Testing eleven moments of four fermion modes

The c are fermion operators, and n = c†c. Does any state have these means?
  (a) ⟨n₂⟩ = 0.2, ⟨n₄⟩ = 1, ⟨n₁n₂⟩ = 0.05, ⟨n₁n₃⟩ = 0.05, ⟨n₂n₃⟩ = 0.1, ⟨n₂n₄⟩ = 0.05, ⟨n₃n₄⟩ = 0.7, ⟨n₂c†₁c₄⟩ = −0.05, ⟨n₃c†₁c₄⟩ = 0.2, ⟨n₄c†₂c₃⟩ = 0.3, ⟨c†₁c†₂c₄c₃⟩ = 0.3
  (b) ⟨n₂⟩ = 0.2, ⟨n₄⟩ = 0.68, ⟨n₁n₂⟩ = 0.16, ⟨n₁n₃⟩ = 0.26, ⟨n₂n₃⟩ = 0, ⟨n₂n₄⟩ = 0.04, ⟨n₃n₄⟩ = 0.64, ⟨n₂c†₁c₄⟩ = −0.08, ⟨n₃c†₁c₄⟩ = −0.42, ⟨n₄c†₂c₃⟩ = 0.26, ⟨c†₁c†₂c₄c₃⟩ = 0.32
  (c) ⟨n₂⟩ = 0.45, ⟨n₄⟩ = 0.7, ⟨n₁n₂⟩ = 0.05, ⟨n₁n₃⟩ = 0.05, ⟨n₂n₃⟩ = 0.2, ⟨n₂n₄⟩ = 0.2, ⟨n₃n₄⟩ = 0.45, ⟨n₂c†₁c₄⟩ = −0.1, ⟨n₃c†₁c₄⟩ = 0.15, ⟨n₄c†₂c₃⟩ = −0.3, ⟨c†₁c†₂c₄c₃⟩ = −0.15
  (d) ⟨n₂⟩ = 0.7, ⟨n₄⟩ = 0.1, ⟨n₁n₂⟩ = 0.6, ⟨n₁n₃⟩ = 0.05, ⟨n₂n₃⟩ = 0.05, ⟨n₂n₄⟩ = 0.05, ⟨n₃n₄⟩ = 0, ⟨n₂c†₁c₄⟩ = 0.1, ⟨n₃c†₁c₄⟩ = 0.3, ⟨n₄c†₂c₃⟩ = 0, ⟨c†₁c†₂c₄c₃⟩ = −0.2

(a) For A = x₁·c†₂c₃c₁ + x₂·c†₂c₄c₃ + x₃·n₄c₁ with real x, every state has ⟨A†A + AA†⟩ = xᵀMx ≥ 0 (the T2 condition). Here Mᵢⱼ is the real part of ⟨Oᵢ†Oⱼ + OⱼOᵢ†⟩, for the operators O in A. The given means are real, so the adjoint of each operator has the same mean:
  M₁₁ = ⟨n₂⟩ − ⟨n₁n₂⟩ + ⟨n₁n₃⟩ − ⟨n₂n₃⟩; M₁₂ = ⟨n₂c†₁c₄⟩ − ⟨n₃c†₁c₄⟩; M₁₃ = ⟨n₄c†₂c₃⟩
  M₂₂ = ⟨n₂⟩ − ⟨n₂n₃⟩ − ⟨n₂n₄⟩ + ⟨n₃n₄⟩; M₂₃ = −⟨c†₁c†₂c₄c₃⟩
  M₃₃ = ⟨n₄⟩
With the given numbers, M = [[0.1, −0.25, 0.3], [−0.25, 0.75, −0.3], [0.3, −0.3, 1]]. No principal 2 × 2 minor is negative. Completing squares,
  20xᵀMx = (1/2)(2x₁ − 5x₂ + 6x₃)² + (1/2)(9x₂ + 2x₃)² − 38x₂².

The squared forms are independent, so a negative coefficient makes xᵀMx negative for some x, and no state has these means. For example, A = −n₄c₁ + 3c†₂c₃c₁ + c†₂c₄c₃ demands 10⟨n₂⟩ + ⟨n₄⟩ − 9⟨n₁n₂⟩ + 9⟨n₁n₃⟩ − 10⟨n₂n₃⟩ − ⟨n₂n₄⟩ + ⟨n₃n₄⟩ + 6⟨n₂c†₁c₄⟩ − 6⟨n₃c†₁c₄⟩ − 6⟨n₄c†₂c₃⟩ + 2⟨c†₁c†₂c₄c₃⟩ ≥ 0, but 10·0.2 + 1 − 9·0.05 + 9·0.05 − 10·0.1 − 0.05 + 0.7 + 6·(−0.05) − 6·0.2 − 6·0.3 + 2·0.3 = −0.05.

(b) With the given numbers, M = [[0.3, 0.34, 0.26], [0.34, 0.8, −0.32], [0.26, −0.32, 0.68]]. Completing squares,
  50xᵀMx = (1/15)(15x₁ + 17x₂ + 13x₃)² + (1/4665)(311x₂ − 461x₃)² − (7098/311)x₃².

No state has these means: A = −n₄c₁ + c†₂c₃c₁ − c†₂c₄c₃ demands 2⟨n₂⟩ + ⟨n₄⟩ − ⟨n₁n₂⟩ + ⟨n₁n₃⟩ − 2⟨n₂n₃⟩ − ⟨n₂n₄⟩ + ⟨n₃n₄⟩ − 2⟨n₂c†₁c₄⟩ + 2⟨n₃c†₁c₄⟩ − 2⟨n₄c†₂c₃⟩ − 2⟨c†₁c†₂c₄c₃⟩ ≥ 0, but 2·0.2 + 0.68 − 0.16 + 0.26 − 0.04 + 0.64 − 2·(−0.08) + 2·(−0.42) − 2·0.26 − 2·0.32 = −0.06.

(c) With the given numbers, M = [[0.25, −0.25, −0.3], [−0.25, 0.5, 0.15], [−0.3, 0.15, 0.7]]. Completing squares,
  20xᵀMx = (1/5)(5x₁ − 5x₂ − 6x₃)² + (1/5)(5x₂ − 3x₃)² + 5x₃².

No square has a negative coefficient, which proves nothing by itself. But the means are those of −|1100⟩ − |1010⟩ + |1001⟩ − 2|0110⟩ − 2|0101⟩ + 3|0011⟩ (created in the order of the modes), of squared norm 20.

(d) With the given numbers, M = [[0.1, −0.2, 0], [−0.2, 0.6, 0.2], [0, 0.2, 0.1]]. Completing squares,
  10xᵀMx = (x₁ − 2x₂)² + 2(x₂ + x₃)² − x₃².

No state has these means: A = −n₄c₁ + 2c†₂c₃c₁ + c†₂c₄c₃ demands 5⟨n₂⟩ + ⟨n₄⟩ − 4⟨n₁n₂⟩ + 4⟨n₁n₃⟩ − 5⟨n₂n₃⟩ − ⟨n₂n₄⟩ + ⟨n₃n₄⟩ + 4⟨n₂c†₁c₄⟩ − 4⟨n₃c†₁c₄⟩ − 4⟨n₄c†₂c₃⟩ + 2⟨c†₁c†₂c₄c₃⟩ ≥ 0, but 5·0.7 + 0.1 − 4·0.6 + 4·0.05 − 5·0.05 − 0.05 + 4·0.1 − 4·0.3 + 2·(−0.2) = −0.1.